A two-dimensional donor in a lens-shaped cavity

Hard parabolas keep an electron to r + z < 4 and r − z < 12, with H = −½∇² − 1/r, in effective atomic units. Enclose E, the lowest level that is odd in y, in the continuum (y, z) plane.

Bounds are rounded outwards (lower ones down, upper ones up), as are the least and greatest ratios before they are added. Gaps come from the printed numbers.

The cavity runs from z = −6 to 2, so the free atom gives E ≥ −2/9. The disc of radius 2 about the nucleus fits inside, so a local-energy bound in it gives E ≤ 0.7608. The disc of radius 8 contains the cavity, so a local-energy bound in it gives E ≥ −0.2193.

With ξ = r + z, η = r − z and ψ = y f(ξ)g(η), r(H − ε)ψ/ψ = α(ξ) + β(η) − 1, where
  αf = −ξf″ − 1.5f′ − ½εξf,
  βg = −ηg″ − 1.5g′ − ½εηg.
For positive f and g that vanish at the wall, min α + min β ≥ 1 proves E ≥ ε, and max α + max β ≤ 1 proves E ≤ ε, since (H − ε)ψ/ψ then has one sign (Barta). Put ξ = 4t in f and η = 12t in g, with derivatives in t from now on. When a quotient's numerator and denominator are expanded in t^j(1 − t)^(n − j), it is a weighted mean of the ratios of their coefficients.

At ε = −0.1:
  αf = −0.25t f″ − 0.375f′ + 0.2t f, and a finite α needs f″(1) = −(3/2)f′(1),
  f = (1 − t)(43 − 33t + 12t² − 2t³) = 43 − 76t + 45t² − 14t³ + 2t⁴,
  α = (28.5 − 19.15t + 2.4t² + 2.4t³ − 0.4t⁴)/(43 − 33t + 12t² − 2t³),
  with ratios 28.5/43 ≈ 0.66279, 94.85/139 ≈ 0.68237, 115.95/171 ≈ 0.67807, 63.75/95 ≈ 0.67105, 13.75/20 ≈ 0.68750.
  6βg = −0.5t g″ − 0.75g′ + 3.6t g, and a finite β needs g″(1) = −(3/2)g′(1),
  g = (1 − t)(32 − 56t + 51t² − 24t³ + 5t⁴) = 32 − 88t + 107t² − 75t³ + 29t⁴ − 5t⁵,
  β = (66 − 86.3t − 9.35t² + 114.85t³ − 86.4t⁴ + 18t⁵)/[6(32 − 56t + 51t² − 24t³ + 5t⁴)],
  with ratios 66/192 ≈ 0.34375, 243.7/624 ≈ 0.39054, 305.45/882 ≈ 0.34632, 229/678 ≈ 0.33776, 100.05/276 ≈ 0.36250, 16.8/48 ≈ 0.35000.
Since 0.6627 + 0.3377 > 1, E ≥ −0.1.

At ε = −0.07:
  αf = −0.25t f″ − 0.375f′ + 0.14t f,
  f = (1 − t)(26 − 20t + 7t² − t³) = 26 − 46t + 27t² − 8t³ + t⁴,
  α = (17.25 − 12.86t + 1.7t² + 0.98t³ − 0.14t⁴)/(26 − 20t + 7t² − t³),
  with ratios 17.25/26 ≈ 0.6635, 56.14/84 ≈ 0.6683, 66.62/103 ≈ 0.6468, 34.8/57 ≈ 0.6105, 6.93/12 ≈ 0.5775.
  βg = −(1/12)t g″ − 0.125g′ + 0.42t g,
  g = (1 − t)(26 − 38t + 31t² − 14t³ + 3t⁴) = 26 − 64t + 69t² − 45t³ + 17t⁴ − 3t⁵,
  β = (8 − 9.83t + 2.665t² + 6.145t³ − 5.88t⁴ + 1.26t⁵)/(26 − 38t + 31t² − 14t³ + 3t⁴),
  with ratios 8/26 ≈ 0.3077, 30.17/92 ≈ 0.3279, 43.345/139 ≈ 0.3118, 35.16/111 ≈ 0.3168, 15.085/46 ≈ 0.3279, 2.36/8 ≈ 0.2950.
Since 0.669 + 0.328 < 1, E ≤ −0.07.

Polynomials fitted to flatten α and β do better, and are checked exactly. Numerical solutions guide the fits and each ε. The ranges are taken at ε ≈ E, and gaps are relative to the free level's binding 2/9. Degrees 2 and 3 gave no enclosure.
degree | range of α | range of β | lower | upper | relative gap | seconds
4 | 0.0071 | 0.047 | −0.130 | −0.074 | 0.25 | 0.1
6 | 1.6e-5 | 9.5e-4 | −0.08470 | −0.08418 | 0.0023 | 0.08
8 | 2.0e-8 | 9.1e-6 | −0.0844140 | −0.0844091 | 2.2e-5 | 0.1
11 | 3.0e-13 | 3.1e-9 | −0.0844114891 | −0.0844114874 | 7.7e-9 | 0.1
α and β approach the separation constants 0.6641 and 0.3359 (uncertified).

Varying the limit on r + z:
limit on r + z | lower | upper
2.8 | 0.03998 | 0.03999
3.6 | −0.05175 | −0.05174
4 | −0.08442 | −0.08441
5.6 | −0.16191 | −0.16190